Glauber dynamics of a lattice gas on the anisotropic triangular lattice

Every site of the anisotropic triangular lattice (each site has 4 slanted bonds and 2 horizontal bonds) has a particle (●) or none (○). A configuration's weight has a factor 1/4 per slanted bond with both ends occupied, 0 per horizontal bond with both ends occupied and 1/3 per particle. At rate 1 each site is redrawn given the rest. Bound the generator's least nonzero decay rate Δ, for all large periodic systems whose sides are multiples of 6 cells.

All bounds and ranges are rounded outwards (lower limits down, upper ones up). The percentage width comes from the printed bounds.

Dobrushin's bound. A one-site difference between two coupled copies heals at rate 1. It spreads to a neighbour no faster than its influence, the total variation by which it changes that neighbour's law. So Δ ≥ 1 − Σ influence. Throughout, outside neighbours are treated as independent, even if shared or adjacent, which only adds cases. A site's law, as one neighbour (the partner) changes, with one row for each value of its odds:
other neighbours | odds ●:○ without the partner | P(●) if the partner is ●, ○ | influence (decimals rounded up)
slanted bond:
slanted ●●●, horizontal ●● | 0:1 | 0, 0 | 0
slanted ●●●, horizontal ○○ | 1:192 | 1/769, 1/193 | 0.0039
slanted ●●○, horizontal ○○ | 1:48 | 1/193, 1/49 | 144/9457
slanted ●○○, horizontal ○○ | 1:12 | 1/49, 1/13 | 36/637
slanted ○○○, horizontal ○○ | 1:3 | 1/13, 1/4 | 9/52
horizontal bond:
slanted ●●●●, horizontal ● | 0:1 | 0, 0 | 0
slanted ●●●●, horizontal ○ | 1:768 | 0, 1/769 | 1/769
slanted ●●●○, horizontal ○ | 1:192 | 0, 1/193 | 1/193
slanted ●●○○, horizontal ○ | 1:48 | 0, 1/49 | 1/49
slanted ●○○○, horizontal ○ | 1:12 | 0, 1/13 | 1/13
slanted ○○○○, horizontal ○ | 1:3 | 0, 1/4 | 1/4
Here 1 − (4·9/52 + 2·1/4) is −5/26, so it fails.

Pairs. Minus the generator is a sum H of projectors hₓ = 1 − (conditional average over site x), which commute unless adjacent, so H² ≥ H + Σ{h,h′} over bonds. Also {h,h′} ≥ −c(h + h′), with c the two sites' maximal correlation given the rest. The largest distinct values:
bond | their odds without each other | joint weights | c²
slanted | 1:3, 1:3 | [[1,12], [12,36]] | 108²/(13·48·13·48) = 81/2704
horizontal | 1:3, 1:3 | [[0,1], [1,3]] | 1²/(1·4·1·4) = 1/16
So the largest c on each bond equals the largest influence, and this gains nothing on Dobrushin.

The coefficient of h may depend on the other sites, which h leaves alone. An exact check shows {h,h′} + ah + a′h′ ≥ 0 with these a, listed by the site's odds without its partner, for partner ●, ○ (a dash where h vanishes):
slanted bond: 1:192 → 0.4131, 0.86; 1:48 → 1, 0.0101; 1:12 → 0.4607, 0.0476; 1:3 → 0.6855, 0.1206
horizontal bond: 1:768 → –, 0.8809; 1:192 → –, 0.8811; 1:48 → –, 0.0205; 1:12 → –, 0.077; 1:3 → –, 0.2501
Over its bonds, a site's a add up to 2·0.0101 + 2·0.4607 + 2·0.0205 = 0.9826 amid slanted ●●○○, horizontal ○○; 3·0.0476 + 0.6855 + 2·0.077 = 0.9823 amid slanted ●○○○, horizontal ○○; 4·0.1206 + 2·0.2501 = 0.9826 amid slanted ○○○○, horizontal ○○. Leaving out cases in which two neighbours exclude each other, the largest possible sum is 0.9826, so Δ ≥ 0.0174.

Clusters. A semidefinite program shares the products in H² among the bonds and the connected sets of k sites, so that each set's Σb{h,h′} + Σah is ≥ 0 for every boundary. Then Δ ≥ 1 − Σa, summed over the sets that contain a site, amid neighbours that do not exclude each other.
k | shapes | boundary cases | Δ ≥ (each a constant) | Δ ≥ (each a depends on the neighbours) | unknowns in the latter | seconds
2 | 2 | 34 | fails (≈ −0.19) | 0.0179 | 13 | 0.04
3 | 4 | 406 | 0.380 | 0.422 | 84 | 0.4
Without the positive products of non-neighbours, k = 3 gives 0.422.

Upper bound. Δ ≤ ⟨H²⟩/⟨H⟩ for any test function. Take Σεₓuₓ, with u = 1, 0 on ●, ○ and ε having phases in multiples of π/3 whose differences have mean cosine −1/2 on slanted bonds and −1/2 on horizontal bonds (averaging over the pattern's symmetric images gives every such bond that mean). With dₓ = hₓuₓ, the ratio is 1 + 2Σ_bonds Re(ε*ε′)⟨dd′⟩/Σ_sites |ε|²⟨d²⟩. Each average lies between its extremes over all boundary conditions of a surrounding patch:
patch | ⟨d²⟩ | ⟨dd′⟩ slanted | ⟨dd′⟩ horizontal | Δ ≤
10 sites (0.04 s) | 0.076 to 0.182 | 0.0078 to 0.0282 | 0.0111 to 0.0366 | 0.854
14 sites (0.06 s) | 0.076 to 0.161 | 0.0078 to 0.0236 | 0.0111 to 0.0288 | 0.835
20 sites (1 s) | 0.077 to 0.106 | 0.0078 to 0.0175 | 0.0111 to 0.0235 | 0.749
Per cell, the last is 1 + (−2·0.0078 − 0.0111)/(0.106). So 0.422 ≤ Δ ≤ 0.749, a width of 44% of the upper bound.